The anatomy of a DQG certificate for H₂SiNH₂⁺ with its H1–N–Si–H3 dihedral at 80°, (8e, 8o)

The model geometry is planar C2v, with these bond lengths in Å: Si–N 1.65; N–H1, N–H2 1.02; Si–H3, Si–H4 1.47. Angles: H1–N–Si 124°, H3–Si–N 117°. From there the two halves turn rigidly about Si–N, until the dihedral H1–N–Si–H3 is 80°. H is the Coulomb Hamiltonian of 8 electrons in the 8 natural orbitals of a ¹A CASSCF/cc-pVDZ solution, with 8 inner orbitals (5 a, 3 b) kept full. This finite model is defined by its integrals in double precision, and its lower bounds say nothing about the continuum.

Orbitals (C2 labels; main atomic weights; outer means beyond the valence shells):
1 (a): σ(Si–N, Si–H); Si 3s 51%, H3/H4 1s 25%
2 (b): π(Si–N); N 2p 65%, Si 3p 27%
3 (a): σ(Si–N); N 2p 33%, Si 3p 30%, H3/H4 1s 20%
4 (b): σ(Si–H); H3/H4 1s 51%, N 2p 25%
5 (a): σ*(Si–N, Si–H); H3/H4 1s 46%, Si 3s 44%
6 (b): mixed; Si 3p 40%, H3/H4 1s 22%, non-valence 28%
7 (a): σ*(Si–N); Si 3p 54%, N 2p 14%, non-valence 15%
8 (b): partly outer

The determinant Φ with occupations |22220000⟩ lies at −345.4233 hartree. E is H's lowest singlet eigenvalue, in millihartree (mEh) from there, and −E will be called the correlation energy. Which spin and symmetry blocks of the D, Q and G conditions carry the lower bound, and which squares hold its slack?

Energy bounds are rounded outwards (lower ones down, upper ones up). The gaps and percentages that follow come from the printed numbers, except the channels' shares in Φ and Ψ, which are rounded to add up to 100%.

⟨H⟩ is linear in the one- and two-electron density matrices (the moments), so its minimum under conditions that every state obeys is a lower bound, here certified in interval arithmetic. The minimizing moments are called the optimum. With annihilators a, occupations n = a†a and their total N, ⟨B†B⟩ ≥ 0 for any linear combination B of monomials aa (D), a†a† (Q) or a†a (G). For aaa (T1) or a†aa (T2), the three-electron terms cancel in ⟨B†B + BB†⟩ ≥ 0. T2′ is ⟨B†B + CC†⟩ ≥ 0, where C is of type a†aa and B adds single annihilators to it. The moments are spin-invariant, and obey the sum rules ⟨X(N − 8)⟩ = ⟨XS_z⟩ = 0 for X = 1 or a†a. So the 8 electrons form 10 singlet and 18 triplet pairs, as do the 8 holes. The singlet operators are P(p,q) = (a_p↑a_q↓ + a_q↑a_p↓)/√2, P(p,p) = a_p↑a_p↓ and C(p,q) = (a†_p↑a_q↑ + a†_p↓a_q↓)/√2, and the triplets are represented by R(p,q) = a_p↑a_q↑ and M(p,q) = a†_p↑a_q↓. Each condition thus splits into a singlet and a triplet channel, which are matrices with a row for each operator.

Full CI (900 ¹A functions) gives a state Ψ with the leading weights |22220000⟩ 0.959, |22202000⟩ 0.0052, |21120110⟩ 0.0030, |22111100⟩ 0.0029, |20220200⟩ 0.0027, |12211001⟩ 0.0024 and occupations 1.987, 1.981, 1.978, 1.970, 0.034, 0.023, 0.017, 0.010. Ψ proves E ≤ −71.0537 and is numerically exact, so a lower bound's gap to that is its own slack. DQG gives E ≥ −76.42 in 0.2 s, a gap of 5.3663 mEh, or 7.6% of the correlation energy.

The multipliers found write H − L = Σ w B†B, with L the bound and w ≥ 0 in mEh, up to the sum rules and the spin average. So in Φ the squares add up to −L = 76.42 mEh. These are the largest, with the leading terms of each normalized B (all such details are uncertified).
block | terms of B that annihilate Φ | its other terms | w | ⟨B†B⟩ in Φ | product
G singlet A | 0.44 C(3,7) + 0.34 C(2,6) − 0.27 C(1,3) + … | 0.13 C(4,4) − 0.12 C(2,2) − 0.08 C(3,3) + 0.07 C(6,2) + 0.06 C(7,3) + … | 1718 | 0.014 | 24.1
G singlet A | 0.43 C(3,7) + 0.39 C(1,7) − 0.33 C(1,5) + … | −0.16 C(4,4) + 0.08 C(2,2) + 0.08 C(3,3) + 0.06 C(6,2) + 0.05 C(7,3) + … | 656 | 0.0099 | 6.49
Q singlet A | 0.57 P†(4,4) − 0.47 P†(1,3) + 0.42 P†(1,1) + … | 0.09 P†(5,5) + 0.04 P†(5,7) + 0.04 P†(8,8) + 0.03 P†(7,7) + 0.03 P†(6,6) + … | 445 | 0.014 | 6.23
G triplet A | 0.56 M(3,7) + 0.48 M(2,6) + 0.32 M(1,7) + … | −0.06 M(6,2) − 0.05 M(7,3) − 0.03 M(7,1) + 0.03 M(5,1) − 0.02 M(8,4) + … | 667 | 0.0084 | 5.60
That is 56% of the sum.

In Ψ they add up to the gap, and the bound would be exact if every B annihilated Ψ. These are the largest there.
block | terms of B that annihilate Φ | its other terms | w | ⟨B†B⟩ in Ψ | product
G singlet B | 0.43 C(5,8) − 0.41 C(4,5) + 0.34 C(3,4) + … | −0.04 C(5,4) − 0.02 C(6,3) − 0.01 C(5,2) − 0.01 C(7,4) − 0.01 C(8,3) + … | 803 | 0.00044 | 0.353
G singlet B | 0.55 C(6,7) + 0.37 C(2,3) − 0.34 C(4,5) + … | −0.04 C(5,4) + 0.02 C(8,1) − 0.01 C(5,2) − 0.01 C(7,4) + 0.01 C(6,1) + … | 298 | 0.0012 | 0.358
G singlet A | 0.44 C(3,7) + 0.34 C(2,6) − 0.27 C(1,3) + … | 0.13 C(4,4) − 0.12 C(2,2) − 0.08 C(3,3) + 0.07 C(6,2) + 0.06 C(7,3) + … | 1718 | 0.00020 | 0.344
G singlet A | 0.59 C(1,7) + 0.48 C(4,6) + 0.39 C(3,5) + … | −0.08 C(3,3) + 0.05 C(6,4) + 0.05 C(2,2) + 0.04 C(4,4) + 0.04 C(7,1) + … | 77.7 | 0.0038 | 0.295
That is 25% of the sum.

Each channel's share of those two sums, over all its squares before rounding, and the bound without it:
channel | rows | in Φ | in Ψ | E ≥ without it | factor on the gap
D singlet | 36 | 9% | 9% | −78.34 | ×1.36
D triplet | 28 | < 1% | 4% | −77.01 | ×1.11
Q singlet | 36 | 17% | 15% | −78.63 | ×1.41
Q triplet | 28 | < 1% | 3% | −76.76 | ×1.06
G singlet | 64 | 55% | 53% | −193.2 | ×22.8
G triplet | 64 | 19% | 16% | −83.33 | ×2.29

Without the G singlet, the optimum violates G, for example on orbitals 1 [σ(Si–N, Si–H)], 3 [σ(Si–N)], 5 [σ*(Si–N, Si–H)] and 7 [σ*(Si–N)]. Take B₁ = a†₇↑a₃↑, B₂ = a†₃↓a₇↓ and B₃ = a†₁↑a₅↑.
rounded mean of | Ψ | optimum
B₁†B₁ = n₃↑(1−n₇↑) = n₃↑ − n₃↑n₇↑ | 0.986 | 0.957
B₂†B₂ = (1−n₃↓)n₇↓ = n₇↓ − n₃↓n₇↓ | 0.005 | 0.025
B₃†B₃ = (1−n₁↑)n₅↑ = n₅↑ − n₁↑n₅↑ | 0.003 | 0.008
B₁†B₂ = a†₃↑a₇↑a†₃↓a₇↓ = a†₃↑a†₃↓a₇↓a₇↑ | −0.043 | −0.141
B₁†B₃ = a†₃↑a₇↑a†₁↑a₅↑ = a†₁↑a†₃↑a₇↑a₅↑ | 0.005 | 0.102
B₂†B₃ = a†₇↓a₃↓a†₁↑a₅↑ = −a†₁↑a†₇↓a₅↑a₃↓ | −0.001 | 0.001
For B = B₁ + 3B₂ − 4B₃, the last column gives ⟨B†B⟩ = 0.957 + 9×0.025 + 16×0.008 − 6×0.141 − 8×0.102 − 24×0.001 = −0.376, against 0.805 in Ψ.

Without the G triplet, the optimum violates G, for example on orbitals 1 [σ(Si–N, Si–H)], 2 [π(Si–N)] and 3 [σ(Si–N)]. Take B₁ = a†₃↑a₁↓, B₂ = a†₂↑a₂↓ and B₃ = a†₁↑a₃↓.
rounded mean of | Ψ | optimum
B₁†B₁ = n₁↓(1−n₃↑) = n₁↓ − n₁↓n₃↑ | 0.0092 | 0.0055
B₂†B₂ = (1−n₂↑)n₂↓ = n₂↓ − n₂↑n₂↓ | 0.0056 | 0.0030
B₃†B₃ = (1−n₁↑)n₃↓ = n₃↓ − n₁↑n₃↓ | 0.0047 | 0.0022
B₁†B₂ = a†₁↓a₃↑a†₂↑a₂↓ = −a†₁↓a†₂↑a₃↑a₂↓ | −0.0004 | −0.0021
B₁†B₃ = a†₁↓a₃↑a†₁↑a₃↓ = −a†₁↑a†₁↓a₃↓a₃↑ | −0.0024 | −0.0038
B₂†B₃ = a†₂↓a₂↑a†₁↑a₃↓ = −a†₁↑a†₂↓a₃↓a₂↑ | −0.0004 | −0.0021
For B = B₁ + B₂ + B₃, the last column gives ⟨B†B⟩ = 0.0055 + 0.0030 + 0.0022 − 2×0.0021 − 2×0.0038 − 2×0.0021 = −0.0053, against 0.0131 in Ψ.

Without the Q singlet, the optimum violates Q, for example on orbitals 2 [π(Si–N)], 4 [σ(Si–H)] and 6 [mixed]. Take B₁ = a†₆↑a†₆↓, B₂ = a†₄↑a†₄↓ and B₃ = a†₂↑a†₂↓.
rounded mean of | Ψ | optimum
B₁†B₁ = (1−n₆↑)(1−n₆↓) = 1 − n₆↑ − n₆↓ + n₆↑n₆↓ | 0.9822 | 0.9840
B₂†B₂ = (1−n₄↑)(1−n₄↓) = 1 − n₄↑ − n₄↓ + n₄↑n₄↓ | 0.0080 | 0.0078
B₃†B₃ = (1−n₂↑)(1−n₂↓) = 1 − n₂↑ − n₂↓ + n₂↑n₂↓ | 0.0037 | 0.0035
B₁†B₂ = a₆↓a₆↑a†₄↑a†₄↓ = a†₄↑a†₄↓a₆↓a₆↑ | −0.0339 | −0.0502
B₁†B₃ = a₆↓a₆↑a†₂↑a†₂↓ = a†₂↑a†₂↓a₆↓a₆↑ | −0.0521 | −0.0650
B₂†B₃ = a₄↓a₄↑a†₂↑a†₂↓ = a†₂↑a†₂↓a₄↓a₄↑ | 0.0027 | −0.0005
For B = B₁ + 4B₂ + 8B₃, the last column gives ⟨B†B⟩ = 0.9840 + 16×0.0078 + 64×0.0035 − 8×0.0502 − 16×0.0650 − 64×0.0005 = −0.1408, against 0.4150 in Ψ.

Without the D singlet, the optimum violates D, for example on orbitals 1 [σ(Si–N, Si–H)], 7 [σ*(Si–N)] and 8 [partly outer]. Take B₁ = a₁↓a₁↑, B₂ = a₇↓a₇↑ and B₃ = a₈↓a₈↑.
rounded mean of | Ψ | optimum
B₁†B₁ = n₁↑n₁↓ | 0.9886 | 0.9899
B₂†B₂ = n₇↑n₇↓ | 0.0031 | 0.0053
B₃†B₃ = n₈↑n₈↓ | 0.0011 | 0.0011
B₁†B₂ = a†₁↑a†₁↓a₇↓a₇↑ | −0.0214 | −0.0540
B₁†B₃ = a†₁↑a†₁↓a₈↓a₈↑ | −0.0117 | −0.0444
B₂†B₃ = a†₇↑a†₇↓a₈↓a₈↑ | 0.0007 | −0.0010
For B = B₁ + 6B₂ + 9B₃, the last column gives ⟨B†B⟩ = 0.9899 + 36×0.0053 + 81×0.0011 − 12×0.0540 − 18×0.0444 − 108×0.0010 = −0.2854, against 0.7975 in Ψ.

Without the D triplet, the optimum violates D, for example on orbitals 2 [π(Si–N)], 4 [σ(Si–H)], 6 [mixed] and 8 [partly outer]. Take B₁ = a₆↑a₂↑ and B₂ = a₈↑a₄↑.
rounded mean of | Ψ | optimum
B₁†B₁ = n₂↑n₆↑ | 0.00516 | 0.00355
B₂†B₂ = n₄↑n₈↑ | 0.00266 | 0.00237
B₁†B₂ = a†₂↑a†₆↑a₈↑a₄↑ | −0.00211 | −0.00321
In the last column the cross term's size exceeds the Cauchy–Schwarz limit √(0.00355×0.00237) = 0.00290. For B = B₁ + B₂, ⟨B†B⟩ = 0.00355 + 0.00237 − 2×0.00321 = −0.00050, against 0.00360 in Ψ.

Dropping a single symmetry block of G gives these lower bounds, and factors on the gap.
symmetry | rows | singlet | triplet
A | 32 | −188.1 (×21.8) | −82.35 (×2.11)
B | 32 | −88.26 (×3.21) | −77.71 (×1.24)

Adding three-index channels to DQG, one at a time:
added | rows | E ≥ | gap closed | seconds
T1 doublet | 168 | −72.683 | 70% | 0.4
T1 quartet | 56 | −75.28 | 21% | 0.2
T2′ doublet | 520 | −71.1843 | 98% | 3.0
T2′ quartet | 224 | −72.743 | 69% | 0.5
all four | 968 | −71.1843 | 98% | 4.0